An electron and a positron around a nucleus of mass 1: for which nuclear charges is there provably no bound state?

Particle 1, of charge 1 and mass 1, and an electron, particle 2, move around a nucleus of mass 1, particle 3, whose charge Z > 0 need not be whole. Masses are in units of the electron's. The distances of 1 and 2 from the nucleus are a and b, and from each other u. ∇ acts on the coordinates of all three, and the centre of mass is at rest. E is the bottom of the spectrum. In units of 1/Z bohr and Z² hartree, with λ = 1/Z,
  H = −∇²/2 + V, with V = 1/a − 1/b − λ/u.
With electron 2 in its lowest orbital and particle 1 far away, the energy is E₀ = −1/4, so E ≤ E₀. The electron can also leave with particle 1, with energy −λ²/4, which is below E₀ once λ > 1.000. The task is to prove that E = E₀, so that nothing lies below this threshold, for as large a λ as possible, and without a basis set. A bisection with variational calculations finds E < E₀ down to λ = 0.96 (computed), so no proof can reach that.

The configurations are |a − b| ≤ u ≤ a + b. The cosines of the triangle's angles at 1, 2 and 3 are c₁ = (a² + u² − b²)/(2au), c₂ = (b² + u² − a²)/(2bu) and c = (a² + b² − u²)/(2ab). It is enough to use functions of a, b and u. With Δ = ∇²,
  |∇a|² = 2, |∇b|² = 2, |∇u|² = 2, ∇a·∇b = c, ∇a·∇u = c₁, ∇b·∇u = c₂, Δa = 4/a, Δb = 4/b, Δu = 4/u.

The local energy of φ = exp(−S₀ − S) is
  W = Hφ/φ = V + Δ(S₀ + S)/2 − |∇(S₀ + S)|²/2.
For any state ψ, integration by parts gives ⟨ψ|H − W|ψ⟩ = ∫|∇ψ − ψ∇φ/φ|²/2 ≥ 0, so E ≥ inf W (Barta's inequality), and φ need not be normalizable. Here S must be finite inside the region. It may have cusps, but no kink across a surface, which would add a delta function to W. There is nothing to spare far away, so as a → ∞, φ must decay in b exactly as the orbital does, as exp(−b/2). So fix S₀ = b/2, and allow only terms in S that do not disturb it. Write
  u(W − E₀) = M − λ,
where M does not depend on λ. Then E = E₀ whenever λ ≤ inf M. M is concave in the coefficients of S, so optimizing them is a convex problem with one constraint for each configuration, and only a few constraints are active. Adding a multiple of f to S changes M at the rate u(Δf/2 − ∇(S₀ + S)·∇f). It can raise the best bound by at most its coefficient times the sum of these rates, weighted by the active constraints' Lagrange multipliers. Limits are for ε → 0⁺. Where M diverges, the constraint is that its leading coefficient is not negative, and the rates are those of that coefficient. The rates use the printed coefficients. Multipliers and optimized values are only computed. The multipliers add up to 1, apart from those where M diverges, and negligible ones are left out. “Proved” means that M ≥ the bound, with its denominators cleared, was verified rigorously for all configurations by Bernstein subdivision. Proved bounds on M are rounded down, and the final limit on Z is rounded to the safe side.

Start with S = α ln(5 + a) + β ln(5 + u), for which
  M = u/a + 2αu/(a(5 + a)) − αuc/(2(5 + a)) − αβuc₁/((5 + a)(5 + u)) − (α² + α)u/(5 + a)² + 2β/(5 + u) − βuc₂/(2(5 + u)) − (β² + β)u/(5 + u)².
With β = 0 and α = −0.5, M ≥ 0 is proved, which covers no λ yet.
At the optimum, the active constraints are:
  (1) a = 1/ε, b = 1/ε + 5, u = 5 (both far away, in line on the same side of 3): M → −β²/20 − β/10, multiplier 0.8
  (2) a = 5 + ε, b = 5, u = ε (particles 1 and 2 together): M → 2β/5, multiplier 0.2
Constraint (1) lies on a = 1/ε, b = 1/ε + ℓ, u = ℓ for some ℓ, where
  M → 2β/(5 + ℓ) − βℓ/(2(5 + ℓ)) − (β² + β)ℓ/(5 + ℓ)².

Each new term comes from a scan of simple ones, whose constants, like that in the starting S, are sized from a computed bound state of a related system. Every candidate in turn is added, with all the coefficients roughly optimized, and one is picked by how much it narrows the gap to λ = 0.96, with a penalty for a long Δf. The other candidates shown are sampled afterwards, favouring those that gain, but leaving out any that beat it or nearly tie. Pairs of the candidates shown are tried too, though some may be skipped. A pair is kept only if it looks clearly better than those tried that include the term picked and have no tiny coefficient. The search also tries dropping a term that it added earlier, or changing any constant in it. These tries are reported only when they are adopted.

Round 1. About 100 candidates are tried for a term γf, including these:
  f = b²/(a + b), Δf = 12/(a + b) − 4b²/(a(a + b)²) − 4b(3 + c)/(a + b)² + 4b²(2 + c)/(a + b)³. It makes εM → −7γ/4 − 13γ²/8 at a = 1/ε, b = 1/ε, u = 2/ε, so γ ≤ 0.
  f = 1/(5 + a), Δf = 4/(5 + a)³ − 4/(a(5 + a)²).
  f = b²/(20 + a + b), Δf = 12/(20 + a + b) − 4b²/(a(20 + a + b)²) − 4b(3 + c)/(20 + a + b)² + 4b²(2 + c)/(20 + a + b)³. It makes εM → −7γ/4 − 13γ²/8 at a = 1/ε, b = 1/ε, u = 2/ε, so γ ≤ 0.
  f = ln(2 + u), Δf = 4/(u(2 + u)) − 2/(2 + u)².
  f = ab(a² + b² − u²)/(a + b)³, Δf = 2(3a⁶ − 6a⁵b + a⁴b² − 2a⁴u² − 4a³b³ + 2a³bu² + a²b⁴ + 8a²b²u² − a²u⁴ − 6ab⁵ + 2ab³u² + 4abu⁴ + 3b⁶ − 2b⁴u² − b²u⁴)/(ab(a + b)⁵). It makes εM → γ/8 − γ²/32 at a = 1/ε, b = 1/ε, u = 2/ε, and εM → −4γ/27 − 64γ²/729 at a = 1/ε, b = 2/ε, u = 1/ε, so γ = 0.
  f = b²/(3 + a + u), Δf = 12/(3 + a + u) − 4b²/(a(3 + a + u)²) − 4b²/(u(3 + a + u)²) − 4b(c + c₂)/(3 + a + u)² + 4b²(2 + c₁)/(3 + a + u)³. It makes εM → −4γ/3 − 26γ²/27 at a = 1/ε, b = 1/ε, u = 2/ε, so γ ≤ 0.
  f = b²/(10 + a + b + u), Δf = 12/(10 + a + b + u) − 4b²/(a(10 + a + b + u)²) − 4b²/(u(10 + a + b + u)²) − 4b(3 + c + c₂)/(10 + a + b + u)² + 4b²(3 + c + c₁ + c₂)/(10 + a + b + u)³. It makes εM → −7γ/8 − 13γ²/32 at a = 1/ε, b = 1/ε, u = 2/ε, so γ ≤ 0.
The rates are left out, because not all their weighted sums are reliable.
With all the coefficients optimized again:
  f | best γ | bound
  b²/(a + b) | −0.13 | 0.23
  1/(5 + a) | no gain (meaning under about 1% of what is left to gain)
  b²/(20 + a + b) | −0.13 | 0.23
  ln(2 + u) | no gain
  b²/(3 + a + u) | −0.13 | 0.58
  b²/(10 + a + b + u) | −0.21 | 0.38
Keep b²/(3 + a + u), so that S = α ln(5 + a) + β ln(5 + u) + γb²/(3 + a + u).
With γ = −0.127, β = 1.5 and α = 1.5, M ≥ 0.56 is proved, which covers λ ≤ 0.56.
At the optimum, the active constraints are:
  (1) a = 11.99, b = 12.35, u = 2.14 (10° apart as seen from 3): multiplier 0.54
  (2) a = 29 + 0.86ε, b = 1.86ε, u = 29 + ε (particle 2 at 3, 94° apart as seen from 3): M → −29α²/1156 − 29αβ/1156 − 29β²/1156 + 3539α/53754 + 44β/26877 + 174γ/61 + 1, multiplier 0.21
  (3) a = ε, b = ε + ε², u = ε² (both at 3, in line on the same side of 3): M → 2β/5, multiplier 0.13
  (4) a = 30, b = ε, u = 30 + ε (particle 2 at 3, in line on opposite sides of 3): M → −6α²/245 − 6αβ/245 − 6β²/245 + 113α/245 − 97β/245 + 20γ/7 + 1, multiplier 0.12
Constraint (2) lies on a = 0.86ε + ℓ, b = 1.86ε, u = ε + ℓ for some ℓ, where
  M → 1 + 6γℓ/(3 + 2ℓ) + 2(α + β)/(5 + ℓ) + 7(α − β)ℓ/(186(5 + ℓ)) − (3β² + 4α + 4β)ℓ/(4(5 + ℓ)²) − ℓ(α/(5 + ℓ) + 0.5β/(5 + ℓ))².

Round 2. About 100 candidates are tried for a term δf, including these:
  f = u²/(3 + a + b)², Δf = 12/(3 + a + b)² − 8u²/(a(3 + a + b)³) − 8u²/(b(3 + a + b)³) − 8u(c₁ + c₂)/(3 + a + b)³ + 12u²(2 + c)/(3 + a + b)⁴. It makes εM → −125δ/128 at a = 5 + ε, b = ε, u = 5, so δ ≤ 0.
  f = ab/(10 + a² + b²), Δf = 4a/(b(10 + a² + b²)) + 4b/(a(10 + a² + b²)) + 2c/(10 + a² + b²) − 40ab/(10 + a² + b²)² − 4a²c/(10 + a² + b²)² − 4b²c/(10 + a² + b²)² + 16a³b/(10 + a² + b²)³ + 16ab³/(10 + a² + b²)³ + 16a²b²c/(10 + a² + b²)³. It makes εM → 10δ/7 at a = 5 + ε, b = ε, u = 5, so δ ≥ 0.
  f = b²u/(3 + a + b)², Δf = 4b²/(u(3 + a + b)²) + 12u/(3 + a + b)² + 4bc₂/(3 + a + b)² − 8b²u/(a(3 + a + b)³) − 4b²(c₁ + c₂)/(3 + a + b)³ − 8bu(3 + c)/(3 + a + b)³ + 12b²u(2 + c)/(3 + a + b)⁴.
  f = u²/(20 + a + b)², Δf = 12/(20 + a + b)² − 8u²/(a(20 + a + b)³) − 8u²/(b(20 + a + b)³) − 8u(c₁ + c₂)/(20 + a + b)³ + 12u²(2 + c)/(20 + a + b)⁴. It makes εM → −4δ/125 at a = 5 + ε, b = ε, u = 5, so δ ≤ 0.
With all the coefficients optimized again:
  f | rates at (1), (2), (3), (4) | weighted sum | best δ | bound
  u²/(3 + a + b)² | 0.011, −∞, 0, −∞ | −∞ | −0.34 | 0.71
  ab/(10 + a² + b²) | −0.010, +∞, 0, +∞ | +∞ | 0.27 | 0.65
  b²u/(3 + a + b)² | 0.12, 4.9, 0, 5.0 | 1.7 | 0.095 | 0.67
  u²/(20 + a + b)² | 0.0039, −∞, 0, −∞ | −∞ | −0.20 | 0.64
Keep u²/(3 + a + b)², so that S = α ln(5 + a) + β ln(5 + u) + γb²/(3 + a + u) + δu²/(3 + a + b)².
With δ = −0.3, γ = −0.177, β = 1.8 and α = 0.5, M ≥ 0.7 is proved, which covers λ ≤ 0.7.
At the optimum, the active constraints are:
  (1) a = 23.5, b = 2.22, u = 23.92 (98° apart as seen from 3): multiplier 0.502
  (2) a = 11.62, b = 11.77, u = 1.99 (10° apart as seen from 3): multiplier 0.33
  (3) a = ε, b = ε + ε², u = ε² (both at 3, in line on the same side of 3): M → 2β/5, multiplier 0.16
  (4) a = 1/ε, b = 3, u = 1/ε + 3 (particle 1 far away, in line on opposite sides of 3): M → α/2 − β/2 − 4δ/3 + 1, multiplier 0.008

Round 3. About 100 candidates are tried for a term ηf, including these:
  f = (a² + b² − u²)/(3 + a + b)², Δf = 12/(3 + a + b)² − 8(a² + b² − u²)/(a(3 + a + b)³) − 8(a² + b² − u²)/(b(3 + a + b)³) − 8a(2 + c)/(3 + a + b)³ − 8b(2 + c)/(3 + a + b)³ + 8u(c₁ + c₂)/(3 + a + b)³ + 12(2 + c)(a² + b² − u²)/(3 + a + b)⁴.
  f = a²b²/(20 + a + b)⁴, Δf = 12a²/(20 + a + b)⁴ + 12b²/(20 + a + b)⁴ + 8abc/(20 + a + b)⁴ − 16a²b(3 + c)/(20 + a + b)⁵ − 16ab²(3 + c)/(20 + a + b)⁵ + 40a²b²(2 + c)/(20 + a + b)⁶.
  f = a²b²/(3 + a + b)⁴, Δf = 12a²/(3 + a + b)⁴ + 12b²/(3 + a + b)⁴ + 8abc/(3 + a + b)⁴ − 16a²b(3 + c)/(3 + a + b)⁵ − 16ab²(3 + c)/(3 + a + b)⁵ + 40a²b²(2 + c)/(3 + a + b)⁶.
  f = ln(20 + u), Δf = 4/(u(20 + u)) − 2/(20 + u)².
With all the coefficients optimized again:
  f | rates at (1), (2), (3), (4) | weighted sum | best η | bound
  (a² + b² − u²)/(3 + a + b)² | 0.24, −0.015, 0, 2 | 0.13 | 0.30 | 0.731
  a²b²/(20 + a + b)⁴ | 0.0026, −0.00072, 0, 0 | 0.0011 | no gain
  a²b²/(3 + a + b)⁴ | 0.010, −0.0020, 0, 0 | 0.0044 | no gain
  ln(20 + u) | −0.097, 0.021, 0.1, −0.5 | −0.030 | −0.65 | 0.722
Keep (a² + b² − u²)/(3 + a + b)², so that S = α ln(5 + a) + β ln(5 + u) + γb²/(3 + a + u) + δu²/(3 + a + b)² + η(a² + b² − u²)/(3 + a + b)².
With η = 0.3, δ = −0.3, γ = −0.17, β = 1.82 and α = −0.7, M ≥ 0.72 is proved, which covers λ ≤ 0.72.
The search went further, but those steps are left out, as each gained little or was not proved.

In all, S = −0.7 ln(5 + a) + 1.82 ln(5 + u) − 0.17b²/(3 + a + u) − 0.3u²/(3 + a + b)² + 0.3(a² + b² − u²)/(3 + a + b)²
proves that no such state lies below the threshold if Z ≥ 1.39.